Driven Jaynes–Cummings model with a Stark term: bounds on ⟨σz⟩

A doublet (σz = ±1, σ₊ = σ₋† = |↑⟩⟨↓|) couples to an untruncated oscillator a. In units of a's quantum,
H = a†a + 1.5σz + 0.25σz a†a + 0.6(aσ₊ + a†σ₋) + 0.5(σ₊ + σ₋).
Enclose ⟨σz⟩ in the lowest of the states that H connects to |0,↓⟩ (no quanta).

Bounds are rounded outwards (lower ones down, upper ones up), and pivots are rounded down. Widths come from the printed numbers.

aσ₊ annihilates |0,↓⟩, and σ₊ and a†σ₋ alternately generate |0,↓⟩, |0,↑⟩, |1,↓⟩, |1,↑⟩, |2,↓⟩, …. In this chain d(n) = ⟨n|H|n⟩ and β(n) = ⟨n−1|H|n⟩², counting sites from 0.
|j,↓⟩: d(2j) = j − 1.5 − 0.25j = 0.75j − 1.5, β(2j) = 0.36j.
|j,↑⟩: d(2j+1) = j + 1.5 + 0.25j = 1.25j + 1.5, β(2j+1) = 0.25.
Thus d = −1.5, 1.5, −0.75, 2.75, 0, 4, 0.75, 5.25, … and β = 0, 0.25, 0.36, 0.25, 0.72, 0.25, 1.08, 0.25, ….

The lowest state is a trial state for H + εσz, whose lowest level therefore obeys E(ε) ≤ E(0) + ε⟨σz⟩. So E(0) is needed from above, and E(±ε) from below. The state ψ = (100, −19, 14, −2) has Σψ² = 10561 and Σdψ² = −15000 + 541.5 − 147 + 11 = −14594.5, and the links subtract 2(1900√0.25 + 266√0.36 + 28√0.25) ≥ 2247.2, so ⟨H⟩ ≤ (−14594.5 − 2247.2)/10561 ≤ −1.5947. Its own value of σz, (−10000 + 361 − 196 + 4)/10561 ≈ −0.931, is no bound.

For ε = 0.05, d(2j) = 0.75j − 1.55 and d(2j+1) = 1.25j + 1.55. For any weight q > 0, a link can lower the energy by at most qψ(n)² + (β/q)ψ(n−1)², by a completed square. So H ≥ diag R, with R(n) = d(n) − q(n) − β(n+1)/q(n+1) and q(0) = 0. The weights q(2j) = 0.64j and q(2j+1) = 2.5 give
R(2j) = 0.75j − 1.55 − 0.64j − 0.1 = 0.11j − 1.65,
R(2j+1) = 1.25j + 1.55 − 2.5 − 0.5625 = 1.25j − 1.5125.
Beyond site 3, R(n) ≥ R(4) = −1.43 ≥ x = −1.6418, so there the pivots of H − x, eliminated inwards by p(n) = d(n) − x − β(n+1)/p(n+1), are at least q(n). From q(4) = 1.28, rounding down:
p(3): 4.4418 − 0.72/1.28 → 3.8793
p(2): 0.8418 − 0.25/3.8793 → 0.7773
p(1): 3.1918 − 0.36/0.7773 → 2.7286
p(0): 0.0918 − 0.25/2.7286 → 0.0001
All are positive, so E(0.05) ≥ −1.6418.

For ε = −0.05, d(2j) = 0.75j − 1.45 and d(2j+1) = 1.25j + 1.45. The same q gives R(2j) = 0.11j − 1.55 and R(2j+1) = 1.25j − 1.6125. Beyond site 3, R(n) ≥ R(4) = −1.33 ≥ x = −1.5487, and from q(4) = 1.28:
p(3): 4.2487 − 0.72/1.28 → 3.6862
p(2): 0.8487 − 0.25/3.6862 → 0.7808
p(1): 2.9987 − 0.36/0.7808 → 2.5376
p(0): 0.0987 − 0.25/2.5376 → 0.0001
So E(−0.05) ≥ −1.5487.

Hence ⟨σz⟩ ≥ (−1.6418 + 1.5947)/0.05 = −0.942 and ⟨σz⟩ ≤ (−1.5947 + 1.5487)/0.05 = −0.92. With more digits in the energies:
last site kept | ε | lower | upper | width/range of σz
1 | ±0.1 | −1.11 | −0.74 | 0.19
1 | ±0.01 | −2.67 | 0.82 | 1.7
1 | ±0.001 | −18.4 | 16.6 | 18
3 | ±0.1 | −0.938 | −0.924 | 0.0070
3 | ±0.01 | −0.949 | −0.913 | 0.018
3 | ±0.001 | −1.11 | −0.76 | 0.18
7 | ±0.1 | −0.9357 | −0.9260 | 0.0049
7 | ±0.01 | −0.93166 | −0.93070 | 4.8e-4
7 | ±0.001 | −0.931231 | −0.931134 | 4.9e-5

The curvature −E″(0) ≈ 0.095 adds about 0.095|ε| to the width at small ε, while errors in the energies are divided by |ε|. From the row with last site 7 and ε = ±0.001, −0.931231 ≤ ⟨σz⟩ ≤ −0.931134.